Quantum Max Cut on a triangle-free graph with 10 vertices and 13 edges

On 10 qubits, hᵢⱼ = (1 − SWAPᵢⱼ)/2 projects on a singlet. Bound the top eigenvalue λ of Σ hᵢⱼ over the 13 edges 1–2, 1–5, 2–3, 2–10, 3–4, 4–5, 4–7, 5–6, 6–7, 6–9, 7–8, 8–9, 9–10.

Bounds are rounded outwards (lower ones down, upper ones up). Percentages come from the printed bounds, and the share of λ that the matching achieves is rounded down.

Any state's score bounds λ from below. A maximum cut, {1,3,4,6,8,10} | {2,5,7,9}, misses 3–4, and scores 12/2 as a product state. Singlets on the matching 1–5, 2–10, 3–4, 6–9, 7–8 leave 1/4 on the other edges, and score 5 + 8/4 = 7.

From above, a star of d edges has Σh ≤ (d+1)/2, so the positive parts of 2⟨h⟩ − 1 form a fractional matching. Its dual, yᵢ + yⱼ ≥ 1 with y = 1/2 on every vertex, gives λ ≤ (13 + 5)/2 = 9.

Squares of Hermitian operators are nonnegative, and expand by h² = h and {hᵢⱼ, hᵢₖ} = (hᵢⱼ + hᵢₖ − hⱼₖ)/2.
  (2 − (h₁,₂ + h₂,₃ + h₂,₁₀))² = 4 − 2(h₁,₂ + h₂,₃ + h₂,₁₀) − 0.5(h₁,₃ + h₁,₁₀ + h₃,₁₀), weight 42
  (4 − 3h₃,₄ − (h₄,₅ + h₄,₇))² = 16 − 12h₃,₄ − 5(h₄,₅ + h₄,₇) − 1.5(h₃,₅ + h₃,₇) − 0.5h₅,₇, weight 7
  (7 − 4(h₁,₅ + h₅,₆) − 2h₄,₅)² = 49 − 28(h₁,₅ + h₅,₆) − 16h₄,₅ − 4(h₁,₄ + h₄,₆) − 8h₁,₆, weight 3
  (7 − 2h₄,₇ − 4(h₆,₇ + h₇,₈))² = 49 − 16h₄,₇ − 28(h₆,₇ + h₇,₈) − 4(h₄,₆ + h₄,₈) − 8h₆,₈, weight 3
  (2 − (h₆,₉ + h₈,₉ + h₉,₁₀))² = 4 − 2(h₆,₉ + h₈,₉ + h₉,₁₀) − 0.5(h₆,₈ + h₆,₁₀ + h₈,₁₀), weight 42
The weighted sum is ≥ 0, with constant 42×4 + 7×16 + 3×49 + 3×49 + 42×4 = 742. Dropping non-edges, each coefficient of −h should reach 84:
  1–2: 42×2 = 84
  1–5: 3×28 = 84
  2–3: 42×2 = 84
  2–10: 42×2 = 84
  3–4: 7×12 = 84
  4–5: 7×5 + 3×16 = 83, short by 1
  4–7: 7×5 + 3×16 = 83, short by 1
  5–6: 3×28 = 84
  6–7: 3×28 = 84
  6–9: 42×2 = 84
  7–8: 3×28 = 84
  8–9: 42×2 = 84
  9–10: 42×2 = 84
Since h ≤ 1, λ ≤ (742 + 2)/84 < 8.8572.

Diagonalization certifies 8.15882 ≤ λ ≤ 8.15883. Measured from the lower end, the stars are 10% off and these squares 8.6%. At level k of a hierarchy, a semidefinite program finds the best sum of squares of degree-k polynomials in Paulis or swaps:
  Pauli level 1 (45 moments): λ ≤ 12.0435, 48% off
  swap level 1 (675 moments, 0.2 s): λ ≤ 8.3656, 2.5% off
  Pauli level 2 (675 moments, 0.4 s): λ ≤ 8.2081, 0.60% off
  swap level 1 plus products of two edges (2030 moments, 4 s): λ ≤ 8.15883, <0.001% off

Uncertified ⟨h⟩ at swap level 1 (in brackets, the top eigenstate): 0.63 (0.64) on 1–2, 0.70 (0.74) on 1–5, 0.51 (0.28) on 2–3, 0.72 (0.79) on 2–10, 0.77 (0.90) on 3–4, 0.53 (0.44) on 4–5, 0.56 (0.47) on 4–7, 0.65 (0.61) on 5–6, 0.64 (0.65) on 6–7, 0.62 (0.64) on 6–9, 0.72 (0.76) on 7–8, 0.67 (0.66) on 8–9, 0.63 (0.59) on 9–10. The relaxation puts 7.508 on the 21 pairs within {3…9}, where a total spin ≥ 1/2 allows (7 − 1)(7 + 3)/8 = 7.5. That constraint alone gains almost nothing. Summed before rounding, the relaxation puts 3.136 on 1–2, 1–5, 2–3, 3–4, 4–5, whose top eigenvalue is ≈ 3.118. That constraint alone gives 8.3645, closing 1% of the gap.

Total spin 5 scores 0. For each lower total spin S, the top eigenvalue, and its bound from swap level 1 with ⟨hS²⟩ = S(S+1)⟨h⟩ imposed:
  S = 4, irrep [9,1], dimension 10 − 1 = 9: 2.730; bound 2.736
  S = 3, irrep [8,2], dimension 45 − 10 = 35: 4.921; bound 5.147
  S = 2, irrep [7,3], dimension 120 − 45 = 75: 6.780; bound 7.019
  S = 1, irrep [6,4], dimension 210 − 120 = 90: 7.941; bound 8.142
  S = 0, irrep [5,5], dimension 252 − 210 = 42: 8.159; bound 8.271
Only S = 0 has a bound reaching λ.

By the printed squares alone, the matching achieves 7/8.8572 ≥ 79.0% of λ.